Barta's bound for the XXZ model on a ring of 17 with second-neighbour bonds

For 17 spins 1/2, H = Σ (−SᵢˣSⱼˣ − SᵢʸSⱼʸ + 0.5 SᵢᶻSⱼᶻ) over 34 bonds: the path 1–2–…–17, 1–3, 1–16, 1–17, 2–4, 2–17, 3–5, 4–6, 5–7, 6–8, 7–9, 8–10, 9–11, 10–12, 11–13, 12–14, 13–15, 14–16, 15–17. Bound the lowest energy E with total Sᶻ = 1/2, and the step from E to the lowest energy with Sᶻ = 3/2.

Bounds are rounded outwards (lower ones down, upper ones up) unless marked “about”, and the stars' minima are rounded down. Errors and the step's range come from the printed bounds.

Every exchange element is −1/2, though the graph has odd loops, so E ≥ min Hψ/ψ for any ψ > 0 on the 24,310 configurations with 8 spins down. If a counts antiparallel bonds, ψ = 1 has Hψ/ψ = 4.25 − 0.75a. As a is at most 24 and averages 34×2×8×9/(17×16) = 18, −13.75 ≤ E ≤ −9.250.

Take ψ = tᵃ with t = 1.16. Exchanging an antiparallel bond's spins adds −½t^(the change in a) to the diagonal energy. The worst configuration at each a:
a | configurations | down spins of the worst | Hψ/ψ
24 | 187 | {1,2,5,6,9,10,13,14} | −1.75 − ½(6 + 18t⁻²) ≥ −11.439
22 | 2516 | {1,2,5,6,9,11,13,15} | −1.25 − ½(4t² + 6 + 12t⁻²) ≥ −11.401
20 | 6749 | {1,2,5,7,9,11,13,15} | −0.75 − ½(8t² + 6 + 6t⁻²) ≥ −11.362
18 | 7106 | {1,2,3,7,8,9,13,14} | −0.25 − ½(12t² + 6) ≥ −11.324
16 | 4590 | {1,2,3,5,7,11,12,13} | 0.25 − ½(2t⁴ + 10t² + 4) ≥ −10.289
14 | 2091 | {1,2,3,4,9,10,11,13} | 0.75 − ½(5t⁴ + 7t² + 1 + t⁻²) ≥ −9.358
12 | 782 | {1,2,3,4,9,10,11,12} | 1.25 − ½(8t⁴ + 4t²) ≥ −8.684
10 | 238 | {1,2,3,4,6,7,8,9} | 1.75 − ½(4t⁴ + 2t² + 4) ≥ −5.217
8 | 34 | {1…7,9} | 2.25 − ½(2t⁴ + 5t² + t⁻²) ≥ −3.297
6 | 17 | {1…8} | 2.75 − ½(4t⁴ + 2t²) ≥ −2.217
So E ≥ −11.439. Raising t worsens the row a = 20, and lowering it a = 24. Numerically, those values of a hold 40% and 6.3% of the true state's weight.

For comparison, a star of d bonds with Sᶻ = m has its lowest level at −Δ/4 − ½√((d+1)²/4 + (Δ² − 1)m²) if |m| ≤ (d − 1)/2, where Δ = 0.5 is the zz coupling. Its polarized states, at Δd/4, lie higher. H is half the sum of the stars of 4 bonds around every site, with the minima −0.125 − ½√(2.5² − 0.75×0.5²), so E ≥ ½(−17×1.357) = −11.5345.

The eigenvector certifies −10.55432 ≤ E ≤ −10.55431. Barta's and Rayleigh's bounds, each optimized, with parameters counted after symmetry and errors relative to that upper end:
  tᵃ (1 parameter): −11.387 (7.9%) and −10.381 (1.6%)
  a factor per bond and site (2 parameters): −11.387 (7.9%) and −10.396 (1.5%)
  + pairs at distance 2 (4 parameters): −11.028 (4.5%) and −10.523 (0.30%)
  + all pairs (7 parameters, 0.1 s): −10.709 (1.5%) and −10.5519 (0.023%)
Rayleigh's best t is about 1.268, and at its unrounded value Barta's bound is about −12.9.

With 7 spins down, such functions give [−10.314, −10.1202]. So by them alone the step lies between −10.314 + 10.5519 = 0.2379 and −10.1202 + 10.709 = 0.5888. That sector's eigenvector certifies [−10.12236, −10.12235], and the two eigenvectors narrow the difference to [0.43195, 0.43197].